Handy–Bessis bounds for a superconducting island with Josephson energy −30 cos φ − 1.2 cos 2φ − 2 sin 3φ

A superconducting island has H = 4n² + V in units of its charging energy e²/2C, with V = −30 cos φ − 1.2 cos 2φ − 2 sin 3φ. The phase φ has period 2π, and n = −i d/dφ counts Cooper pairs, with no cut-off. V has a local minimum of −31.7 at φ ≈ 0.155; a local maximum of 29.4 at φ ≈ −2.94. Bound the lowest level, E₀.

Bounds, including derived ones, are rounded outwards (lower ones down, upper ones up). Widths come from the printed numbers.

The lowest state has no node, so cₜ = ∫ψ cos tφ dφ and sₜ = ∫ψ sin tφ dφ are the moments of a positive measure. For a test function h, (H − E)h = R with
  R = −4h″ + (−30 cos φ − 1.2 cos 2φ − 2 sin 3φ − E)h.
At E = E₀, ∫Rψ dφ = 0. Taking h = cos tφ and sin tφ gives
  −0.6cₜ₊₂ − 15cₜ₊₁ + [4t² − E]cₜ − 15cₜ₋₁ − 0.6cₜ₋₂ − sₜ₊₃ + sₜ₋₃ = 0
  cₜ₊₃ − cₜ₋₃ − 0.6sₜ₊₂ − 15sₜ₊₁ + [4t² − E]sₜ − 15sₜ₋₁ − 0.6sₜ₋₂ = 0
With c₀ = 1, in terms of E, c₁, s₁, c₂, s₂ and c₃,
  s₃ = −0.5E − 15c₁ − 0.6c₂
  c₄ = −0.3E − 9c₁ − 4.6s₁ + Es₁ + 0.64c₂ + 15s₂
  s₄ = −15 + 3.4c₁ − Ec₁ − 15c₂ − s₂ − 0.6c₃
  c₅ = −9 − 7.5E − 221.96c₁ − 0.6Ec₁ + 15s₁ − 18c₂ − 16.6s₂ + Es₂ − 0.36c₃
  s₅ = −0.6 + 0.18E − 9.6c₁ + 1.76s₁ − 0.6Es₁ + 15.616c₂ − Ec₂ − 9s₂ − 15c₃

Their Toeplitz matrix must be positive. Where that fails, some h has R > 0, which the integral above forbids at E₀. At E = −24.7,
  h = 13.2 + 3 cos φ + 5 sin φ + 7 cos 2φ − 2 sin 2φ + cos 3φ + 2 sin 3φ
  h″ = −3 cos φ − 5 sin φ − 28 cos 2φ + 8 sin 2φ − 9 cos 3φ − 18 sin 3φ
  R = 274.84 − 415.3 cos φ + 168.3 sin φ + 204.06 cos 2φ − 189.4 sin 2φ − 46.1 cos 3φ + 122 sin 3φ − 14.2 cos 4φ − 31.8 sin 4φ − 2.6 cos 5φ − 8.2 sin 5φ + 2 cos 6φ − sin 6φ
R is positive, with minimum 2.0 at φ ≈ 0.0678. As h > 0 too, the local energy E + R/h exceeds E, and E₀ > −24.7 (Barta).
At E = −22,
  h = 0.5 − 7 cos φ − sin φ + 0.5 sin 2φ − cos 3φ − 0.5 sin 3φ
  h″ = 7 cos φ + sin φ − 2 sin 2φ + 9 cos 3φ + 4.5 sin 3φ
  R = 116.5 − 192.7 cos φ − 33.8 sin φ + 120.4 cos 2φ + 48.5 sin 2φ − 53.8 cos 3φ − 36.9 sin 3φ + 14 cos 4φ + 14.2 sin 4φ + 1.1 cos 5φ + 0.3 sin 5φ − 0.5 cos 6φ + sin 6φ
R is positive, with minimum 0.43 at φ ≈ −0.358. Here h changes sign at φ ≈ −1.36 and 1.57. Kept only where h < 0, so that hR < 0, the test function is a trial state of energy below E, so E₀ < −22.
The table has the best bounds found as more moments are used, each with an exactly checked h. Diagonalization guides the search for E. The interval's width is relative to the first excitation energy, E₁ − E₀ ≈ 15.3.

moments up to | matrix size | E₀ | width | seconds
harmonic 4 | 5 | [−29.8, 1.3] | 2.0 | 0.02
harmonic 6 | 7 | [−24.3, −22.2] | 0.14 | 0.03
harmonic 8 | 9 | [−23.36, −23.22] | 0.0092 | 0.05
harmonic 10 | 11 | [−23.2958, −23.2905] | 3.5×10⁻⁴ | 0.06
harmonic 12 | 13 | [−23.29329, −23.29314] | 9.8×10⁻⁶ | 0.08
harmonic 14 | 15 | [−23.2932155, −23.2932124] | 2.0×10⁻⁷ | 0.1

E₀ is concave in the coefficient of sin 3φ in V, with slope ⟨sin 3φ⟩. The same method gives E₀ ≥ −23.346518 at −2.6 and E₀ ≥ −23.25366 at −1.4. The chords to E₀ ≤ −23.2932124 at −2 put ⟨sin 3φ⟩ in [0.065, 0.089], and diagonalization gives 0.077.

Let E* be the lowest level for V = −30 cos φ − 0.6 cos 2φ − 2 sin 3φ. With test functions h,
  R = −4h″ + (−30 cos φ − 0.6 cos 2φ − 2 sin 3φ − E)h
  −0.3cₜ₊₂ − 15cₜ₊₁ + [4t² − E]cₜ − 15cₜ₋₁ − 0.3cₜ₋₂ − sₜ₊₃ + sₜ₋₃ = 0
  cₜ₊₃ − cₜ₋₃ − 0.3sₜ₊₂ − 15sₜ₊₁ + [4t² − E]sₜ − 15sₜ₋₁ − 0.3sₜ₋₂ = 0
  s₃ = −0.5E − 15c₁ − 0.3c₂
  c₄ = −0.15E − 4.5c₁ − 4.3s₁ + Es₁ + 0.91c₂ + 15s₂
  s₄ = −15 + 3.7c₁ − Ec₁ − 15c₂ − s₂ − 0.3c₃
At E = −24,
  h = 6.7 + 4 cos φ + 2 sin φ + 3 cos 2φ − sin 2φ + cos 3φ + sin 3φ
  h″ = −4 cos φ − 2 sin φ − 12 cos 2φ + 4 sin 2φ − 9 cos 3φ − 9 sin 3φ
  R = 98.9 − 134.5 cos φ + 68.3 sin φ + 38.98 cos 2φ − 89 sin 2φ + 13.8 cos 3φ + 61 sin 3φ − 13.9 cos 4φ − 18.7 sin 4φ − 1.3 cos 5φ − 3.3 sin 5φ + cos 6φ − sin 6φ
R is positive, with minimum 0.54 at φ ≈ 0.180. Also h > 0, so E* > −24.
At E = −21.5,
  h = 0.5 − 7 cos φ − sin φ + 0.4 sin 2φ − cos 3φ − 0.5 sin 3φ
  h″ = 7 cos φ + sin φ − 1.6 sin 2φ + 9 cos 3φ + 4.5 sin 3φ
  R = 116.25 − 191.5 cos φ − 31.65 sin φ + 120.7 cos 2φ + 44.5 sin 2φ − 55.4 cos 3φ − 35.45 sin 3φ + 14 cos 4φ + 14.38 sin 4φ + 0.7 cos 5φ + 0.15 sin 5φ − 0.5 cos 6φ + sin 6φ
R is positive, with minimum 1.2 at φ ≈ −0.290. Here h changes sign at φ ≈ −1.35 and 1.57, so E* < −21.5.
Moments up to harmonic 14 put E* in [−22.9401109, −22.9401080], and E* − E₀ in [0.3531015, 0.3531075].